A lower bound worked in full for ClBN⁻ with N–B–Cl at 90°, (4e, 4o)

The model geometry is linear, with these bond lengths in Å: B–N 1.26; B–Cl 1.78. From there the angle N–B–Cl is set to 90°. H is the Coulomb Hamiltonian of 4 electrons in the 4 natural orbitals of a ¹A′ CASSCF/cc-pVDZ solution, with 13 inner orbitals (11 a′, 2 a″) kept full.

Orbitals (Cs labels; main atomic weights):
1 (a″): π(B–N); N 2p 64%, B 2p 34%
2 (a′): in-plane π(B–N); B 2p 36%, N 2p 35%
3 (a′): mixed; N 2p 56%, B 2p 23%
4 (a″): π*(B–N); B 2p 62%, N 2p 35%

With E_pq = Σ_σ a†_pσ a_qσ, and leaving out the constant energy of the nuclei and inner orbitals, H = Σ h_pq E_pq + ½ Σ (pq|rs)(E_pq E_rs − δ_qr E_ps). The integrals below, rounded to whole millihartrees (mEh), define this finite model, whose lower bounds say nothing about the continuum. Those not related to them by permutation symmetry are zero.
h₁₁ = −1436, h₂₂ = −1300, h₃₃ = −1199, h₄₄ = −1022, h₁₄ = −182, h₂₃ = 173
(11|11) = 506, (22|22) = 422, (33|33) = 471, (44|44) = 461, (11|22) = 397, (11|33) = 433, (11|44) = 459, (22|33) = 429, (22|44) = 404, (33|44) = 425
(12|12) = 20, (13|13) = 17, (14|14) = 131, (23|23) = 151, (24|24) = 33, (34|34) = 24
(11|14) = 106, (11|23) = −94, (12|13) = −6, (12|24) = −8, (12|34) = −19, (13|24) = −18, (13|34) = 3, (14|22) = 25, (14|23) = −107, (14|33) = 73, (14|44) = 58, (22|23) = −10, (23|33) = −63, (23|44) = −39, (24|34) = 12

Enclose its lowest singlet energy E by a trial state and a certificate short enough to check.

Energy bounds are rounded outwards (lower ones down, upper ones up), and floors on eigenvalues and the certificate's constant are rounded down. Gaps come from the printed energies.

The determinant Φ with occupations |2200⟩ has E₀ = 2h₁₁ + 2h₂₂ + (11|11) + (22|22) + 4(11|22) − 2(12|12) = −2996. These orthogonal functions have its spin:
E₃₂²Φ/2, with coupling to Φ (23|23) = 151, lies −2h₂₂ + 2h₃₃ − (22|22) + (33|33) − 4(11|22) + 4(11|33) + 2(12|12) − 2(13|13) = 401 above it
E₃₂E₄₁Φ, with squared norm 4 and coupling to Φ −2(13|24) + 4(14|23) = −392
E₄₁²Φ/2, with coupling to Φ (14|14) = 131
E₃₁²E₄₂²Φ/4, with coupling to Φ 0
On Φ and these, H − E₀ has the lower triangle [0; 151, 401; −392, −390, 3284; 131, 0, −390, 785; 0, 131, −392, 151, 1138]. The coefficients 1, −0.27, 0.07, −0.13, 0.07 give E ≤ −2996 − 96.0144/1.1143 ≤ −3082.16. Full CI, which is numerically exact, gives E ≤ −3089.829, so the correlation energy E₀ − E is 93.829 mEh.

On 4 electrons, H is a sum over pairs of K = (h + h′)/3 + v, where h and h′ act on the pair's two electrons and v is their repulsion. A singlet has on average 3 singlet and 3 triplet pairs. Each costs at least K's lowest eigenvalue for its spin (the D condition). The normalized pair 11 has 2×(−1436)/3 + 506 = −451.3, and 12 has (−1436 − 1300)/3 + 397 ± 20. Here are K's blocks, as rounded lower triangles, each with a floor on its eigenvalues that was proved by exact elimination.
Singlet 11, 14, 22, 23, 33, 44: [−451.3; 64.1, −229.3; 20.0, −11.3, −444.7; −8.5, −37.0, 67.4, −253.0; 17.0, 4.2, 151.0, −7.5, −328.3; 131.0, −3.8, 33.0, 17.0, 24.0, −220.3] ≥ −561.2
Singlet 12, 13, 24, 34: [−495.0; −42.3, −428.3; −43.7, −126.0, −337.0; −125.0, 15.3, 30.7, −291.3] ≥ −583.3
Triplet 12, 13, 24, 34: [−535.0; −30.3, −462.3; 27.7, 88.0, −403.0; 89.0, −9.3, 6.7, −339.3] ≥ −588.5
Triplet 14, 23: [−491.3; −1.0, −555.0] ≥ −555.1
So E ≥ −3×583.3 − 3×588.5 = −3515.4, a gap of 454% of the correlation energy.

Holes give the Q condition. The full shell has the Fock elements F₁₁ = −1436 + 506 + 2×397 − 20 + 2×433 − 17 + 2×459 − 131 = 1480, F₂₂ = −1300 + 422 + 2×397 − 20 + 2×429 − 151 + 2×404 − 33 = 1378, F₃₃ = −1199 + 471 + 2×433 − 17 + 2×429 − 151 + 2×425 − 24 = 1654, F₄₄ = −1022 + 461 + 2×459 − 131 + 2×404 − 33 + 2×425 − 24 = 1827, F₁₄ = 183 and F₂₃ = −172, and the energy tr(h + F) = 1382. Its 4 holes have −F for h and the same repulsion, and form 3 singlet and 3 triplet pairs.
Singlet 11, 14, 22, 23, 33, 44: [−480.7; 63.6, −512.3; 20.0, −11.3, −496.7; −8.5, −37.0, 66.9, −430.7; 17.0, 4.2, 151.0, −8.0, −631.7; 131.0, −4.2, 33.0, 17.0, 24.0, −757.0] ≥ −814.1
Singlet 12, 13, 24, 34: [−535.7; −42.7, −594.7; −44.0, −126.0, −631.3; −125.0, 15.0, 30.3, −711.3] ≥ −776.6
Triplet 12, 13, 24, 34: [−575.7; −30.7, −628.7; 28.0, 88.0, −697.3; 89.0, −9.0, 6.3, −759.3] ≥ −796.4
Triplet 14, 23: [−774.3; −1.0, −732.7] ≥ −774.4
So E ≥ 1382 − 3×814.1 − 3×796.4 = −3449.5, a gap of 383%.

Subtracting squares first does better. Let γ_pq = ⟨E_pq⟩ and Γ_pq,rs = Σ_στ ⟨a†_pσ a†_qτ a_sτ a_rσ⟩ = Γ_qp,sr = Γ_rs,pq in a real state, so that ⟨H⟩ = Σ h_pq γ_pq + ½ Σ (pr|qs) Γ_pq,rs. ‖B‖² is ⟨B†B⟩ summed over any spin components, P†_pq = a†_p↑a†_q↓ + a†_q↑a†_p↓ (one term if p = q), and T†_pq creates a normalized triplet pair.
s₁ = ‖E₁₄ − 0.71E₂₃ − 0.38E₃₂ + 0.28E₄₁‖² = 0.0784γ₁₁ + 0.1444γ₂₂ + 0.5041γ₃₃ + γ₄₄ + 1.0784Γ₁₄,₄₁ + 0.6485Γ₂₃,₃₂ + 0.56Γ₁₁,₄₄ − 1.1576Γ₁₂,₄₃ − 1.6328Γ₁₃,₄₂ + 0.5396Γ₂₂,₃₃
s₂ = ‖P†₂₂ + 0.9P†₂₃ + 0.23P†₃₃ − 0.12P†₁₄‖² = 2.7017 − 0.0144γ₁₁ − 1.81γ₂₂ − 0.8629γ₃₃ − 0.0144γ₄₄ − 2.214γ₂₃ + 0.0144Γ₁₄,₁₄ + 0.0144Γ₁₄,₄₁ + 0.5Γ₂₂,₂₂ + 0.81Γ₂₃,₂₃ + 0.81Γ₂₃,₃₂ + 0.02645Γ₃₃,₃₃ − 0.24Γ₁₄,₂₂ − 0.216Γ₁₄,₂₃ − 0.216Γ₁₄,₃₂ − 0.0552Γ₁₄,₃₃ + 1.8Γ₂₂,₂₃ + 0.23Γ₂₂,₃₃ + 0.414Γ₂₃,₃₃
s₃ = ‖P†₁₂ − 0.76P†₁₃ − 0.39P†₂₄ − 0.25P†₃₄‖² = 3.5844 − 1.5776γ₁₁ − 1.1521γ₂₂ − 0.6401γ₃₃ − 0.2146γ₄₄ + 0.4γ₁₄ + 1.325γ₂₃ + Γ₁₂,₁₂ + Γ₁₂,₂₁ + 0.5776Γ₁₃,₁₃ + 0.5776Γ₁₃,₃₁ + 0.1521Γ₂₄,₂₄ + 0.1521Γ₂₄,₄₂ + 0.0625Γ₃₄,₃₄ + 0.0625Γ₃₄,₄₃ − 1.52Γ₁₂,₁₃ − 0.78Γ₁₂,₂₄ − 1.52Γ₁₂,₃₁ − 0.5Γ₁₂,₃₄ − 0.78Γ₁₂,₄₂ − 0.5Γ₁₂,₄₃ + 0.5928Γ₁₃,₂₄ + 0.38Γ₁₃,₃₄ + 0.5928Γ₁₃,₄₂ + 0.38Γ₁₃,₄₃ + 0.195Γ₂₄,₃₄ + 0.195Γ₂₄,₄₃
s₄ = ‖P†₁₁ + 0.32P†₁₄ + 0.18P†₄₄‖² = 1.2372 − 1.1024γ₁₁ − 0.1348γ₄₄ − 0.7552γ₁₄ + 0.5Γ₁₁,₁₁ + 0.1024Γ₁₄,₁₄ + 0.1024Γ₁₄,₄₁ + 0.0162Γ₄₄,₄₄ + 0.64Γ₁₁,₁₄ + 0.18Γ₁₁,₄₄ + 0.1152Γ₁₄,₄₄
s₅ = ‖T†₁₂ + 0.56T†₂₄ − 0.54T†₁₃‖² = 4.8156 − 1.9374γ₁₁ − 1.9704γ₂₂ − 0.4374γ₃₃ − 0.4704γ₄₄ + 1.68γ₁₄ + 1.62γ₂₃ + 0.5Γ₁₂,₁₂ − 0.5Γ₁₂,₂₁ + 0.1458Γ₁₃,₁₃ − 0.1458Γ₁₃,₃₁ + 0.1568Γ₂₄,₂₄ − 0.1568Γ₂₄,₄₂ − 0.54Γ₁₂,₁₃ + 0.56Γ₁₂,₂₄ + 0.54Γ₁₂,₃₁ − 0.56Γ₁₂,₄₂ − 0.3024Γ₁₃,₂₄ + 0.3024Γ₁₃,₄₂
s₆ = ‖P†₂₂ + 0.32P†₃₃ + 0.31P†₁₁ + 0.14P†₄₄‖² = 1.2181 − 0.0961γ₁₁ − γ₂₂ − 0.1024γ₃₃ − 0.0196γ₄₄ + 0.04805Γ₁₁,₁₁ + 0.5Γ₂₂,₂₂ + 0.0512Γ₃₃,₃₃ + 0.0098Γ₄₄,₄₄ + 0.31Γ₁₁,₂₂ + 0.0992Γ₁₁,₃₃ + 0.0434Γ₁₁,₄₄ + 0.32Γ₂₂,₃₃ + 0.14Γ₂₂,₄₄ + 0.0448Γ₃₃,₄₄
s₇ = ‖P†₁₃ + 0.61P†₁₂ − 0.28P†₂₄ − 0.16P†₃₄‖² = 2.9522 − 1.3721γ₁₁ − 0.4505γ₂₂ − 1.0256γ₃₃ − 0.104γ₄₄ + 0.6616γ₁₄ − 1.3096γ₂₃ + 0.3721Γ₁₂,₁₂ + 0.3721Γ₁₂,₂₁ + Γ₁₃,₁₃ + Γ₁₃,₃₁ + 0.0784Γ₂₄,₂₄ + 0.0784Γ₂₄,₄₂ + 0.0256Γ₃₄,₃₄ + 0.0256Γ₃₄,₄₃ + 1.22Γ₁₂,₁₃ − 0.3416Γ₁₂,₂₄ + 1.22Γ₁₂,₃₁ − 0.1952Γ₁₂,₃₄ − 0.3416Γ₁₂,₄₂ − 0.1952Γ₁₂,₄₃ − 0.56Γ₁₃,₂₄ − 0.32Γ₁₃,₃₄ − 0.56Γ₁₃,₄₂ − 0.32Γ₁₃,₄₃ + 0.0896Γ₂₄,₃₄ + 0.0896Γ₂₄,₄₃
s₈ = ‖E₃₄ − 0.68E₂₁ + 0.67E₁₂ − 0.63E₄₃‖² = 0.4624γ₁₁ + 0.4489γ₂₂ + 0.3969γ₃₃ + γ₄₄ + 0.9113Γ₁₂,₂₁ + 1.3969Γ₃₄,₄₃ − 0.9112Γ₁₁,₂₂ − 2.2042Γ₁₃,₂₄ + 2.1968Γ₁₄,₂₃ − 1.26Γ₃₃,₄₄
s₉ = ‖P†₂₃ − 0.76P†₁₁‖² = 2.5776 − 0.5776γ₁₁ − γ₂₂ − γ₃₃ + 0.2888Γ₁₁,₁₁ + Γ₂₃,₂₃ + Γ₂₃,₃₂ − 1.52Γ₁₁,₂₃

In ⟨H⟩ − 152.3s₁ − 57s₂ − 40s₃ − 137.1s₄ − 52.2s₅ − 89s₆ − 17s₇ − 13s₈ − 8s₉, these coefficients change:
constant: −2.7017×57 − 3.5844×40 − 1.2372×137.1 − 4.8156×52.2 − 1.2181×89 − 2.9522×17 − 2.5776×8 ≥ −897.59
γ₁₁: −1436 − 0.0784×152.3 + 0.0144×57 + 1.5776×40 + 1.1024×137.1 + 1.9374×52.2 + 0.0961×89 + 1.3721×17 − 0.4624×13 + 0.5776×8 ≈ −1101.26
γ₂₂: −1300 − 0.1444×152.3 + 1.81×57 + 1.1521×40 + 1.9704×52.2 + 89 + 0.4505×17 − 0.4489×13 + 8 ≈ −971.06
γ₃₃: −1199 − 0.5041×152.3 + 0.8629×57 + 0.6401×40 + 0.4374×52.2 + 0.1024×89 + 1.0256×17 − 0.3969×13 + 8 ≈ −1148.76
γ₄₄: −1022 − 152.3 + 0.0144×57 + 0.2146×40 + 0.1348×137.1 + 0.4704×52.2 + 0.0196×89 + 0.104×17 − 13 ≈ −1131.35
γ₁₄: −364 − 0.4×40 + 0.7552×137.1 − 1.68×52.2 − 0.6616×17 ≈ −375.41
γ₂₃: 346 + 2.214×57 − 1.325×40 − 1.62×52.2 + 1.3096×17 ≈ 356.9
Γ₁₁,₁₁: 253 − 0.5×137.1 − 0.04805×89 − 0.2888×8 ≈ 177.86
Γ₁₂,₁₂: 397 − 40 − 0.5×52.2 − 0.3721×17 ≈ 324.57
Γ₁₂,₂₁: 20 − 40 + 0.5×52.2 − 0.3721×17 − 0.9113×13 ≈ −12.07
Γ₁₃,₁₃: 433 − 0.5776×40 − 0.1458×52.2 − 17 ≈ 385.29
Γ₁₃,₃₁: 17 − 0.5776×40 + 0.1458×52.2 − 17 ≈ −15.49
Γ₁₄,₁₄: 459 − 0.0144×57 − 0.1024×137.1 ≈ 444.14
Γ₁₄,₄₁: 131 − 1.0784×152.3 − 0.0144×57 − 0.1024×137.1 ≈ −48.1
Γ₂₂,₂₂: 211 − 0.5×57 − 0.5×89 = 138
Γ₂₃,₂₃: 429 − 0.81×57 − 8 = 374.83
Γ₂₃,₃₂: 151 − 0.6485×152.3 − 0.81×57 − 8 ≈ −1.94
Γ₂₄,₂₄: 404 − 0.1521×40 − 0.1568×52.2 − 0.0784×17 ≈ 388.4
Γ₂₄,₄₂: 33 − 0.1521×40 + 0.1568×52.2 − 0.0784×17 ≈ 33.77
Γ₃₃,₃₃: 235.5 − 0.02645×57 − 0.0512×89 ≈ 229.44
Γ₃₄,₃₄: 425 − 0.0625×40 − 0.0256×17 ≈ 422.06
Γ₃₄,₄₃: 24 − 0.0625×40 − 0.0256×17 − 1.3969×13 ≈ 2.91
Γ₄₄,₄₄: 230.5 − 0.0162×137.1 − 0.0098×89 ≈ 227.41
Γ₁₁,₁₄: 212 − 0.64×137.1 ≈ 124.26
Γ₁₁,₂₂: 20 − 0.31×89 + 0.9112×13 ≈ 4.26
Γ₁₁,₂₃: −12 + 1.52×8 = 0.16
Γ₁₁,₃₃: 17 − 0.0992×89 ≈ 8.17
Γ₁₁,₄₄: 131 − 0.56×152.3 − 0.18×137.1 − 0.0434×89 ≈ 17.17
Γ₁₂,₁₃: −188 + 1.52×40 + 0.54×52.2 − 1.22×17 ≈ −119.75
Γ₁₂,₂₄: −16 + 0.78×40 − 0.56×52.2 + 0.3416×17 ≈ −8.22
Γ₁₂,₃₁: −12 + 1.52×40 − 0.54×52.2 − 1.22×17 ≈ −0.13
Γ₁₂,₃₄: −36 + 0.5×40 + 0.1952×17 ≈ −12.68
Γ₁₂,₄₂: 50 + 0.78×40 + 0.56×52.2 + 0.3416×17 ≈ 116.24
Γ₁₂,₄₃: −214 + 1.1576×152.3 + 0.5×40 + 0.1952×17 ≈ −14.38
Γ₁₃,₂₄: −38 − 0.5928×40 + 0.3024×52.2 + 0.56×17 + 2.2042×13 ≈ −7.75
Γ₁₃,₃₄: 6 − 0.38×40 + 0.32×17 = −3.76
Γ₁₃,₄₂: −214 + 1.6328×152.3 − 0.5928×40 − 0.3024×52.2 + 0.56×17 ≈ 4.7
Γ₁₃,₄₃: 146 − 0.38×40 + 0.32×17 = 136.24
Γ₁₄,₂₂: −16 + 0.24×57 = −2.32
Γ₁₄,₂₃: −38 + 0.216×57 − 2.1968×13 ≈ −54.25
Γ₁₄,₃₂: −36 + 0.216×57 ≈ −23.69
Γ₁₄,₃₃: 6 + 0.0552×57 ≈ 9.15
Γ₁₄,₄₄: 116 − 0.1152×137.1 ≈ 100.21
Γ₂₂,₂₃: −20 − 1.8×57 = −122.6
Γ₂₂,₃₃: 151 − 0.5396×152.3 − 0.23×57 − 0.32×89 ≈ 27.23
Γ₂₂,₄₄: 33 − 0.14×89 = 20.54
Γ₂₃,₃₃: −126 − 0.414×57 ≈ −149.6
Γ₂₄,₃₄: −78 − 0.195×40 − 0.0896×17 ≈ −87.32
Γ₂₄,₄₃: 24 − 0.195×40 − 0.0896×17 ≈ 14.68
Γ₃₃,₄₄: 24 − 0.0448×89 + 1.26×13 ≈ 36.39
Sharing each, unrounded, among its equal moments gives new integrals, and a new K.
Singlet 11, 14, 22, 23, 33, 44: [−378.44; −0.62, −348.16; 4.26, −1.64, −371.37; 0.11, −38.97, −2.57, −333.71; 8.17, 6.47, 27.23, −21.66, −306.97; 17.17, −17.63, 20.54, 16.97, 36.39, −299.42] ≥ −382.34
Singlet 12, 13, 24, 34: [−378.27; −0.46, −380.21; −8.56, −1.53, −278.64; −13.53, 3.67, 23.16, −335.07] ≥ −382.35
Triplet 12, 13, 24, 34: [−354.13; −0.33, −349.23; 0.34, −6.23, −346.17; 0.85, −7.43, 8.48, −340.88] ≥ −354.24
Triplet 14, 23: [−251.96; −15.28, −329.84] ≥ −332.74
So E ≥ −897.59 − 3×382.35 − 3×354.24 = −3107.36, a gap of 19%, and with the short trial state −3107.36 ≤ E ≤ −3082.16.

What each square buys, with the weights optimized afresh each time:
square | E ≥ with those up to it | E ≥ with all but it
s₁ | −3312 | −3329
s₂ | −3251.3 | −3226.8
s₃ | −3232.5 | −3180.2
s₄ | −3180.8 | −3208.0
s₅ | −3147.8 | −3143.0
s₆ | −3131.4 | −3138.3
s₇ | −3117.9 | −3125.2
s₈ | −3112.5 | −3116.2
s₉ | −3107.2 | −3112.5

A semidefinite program over all squares of aa, a†a† and a†a (DQG) certifies −3095.22 (a gap of 5.7%, in 0.02 s). Adding T1 and T2′, the sums of two squares of cubic operators whose three-electron terms cancel, gives −3090.308 (a gap of 0.51%, in 0.04 s).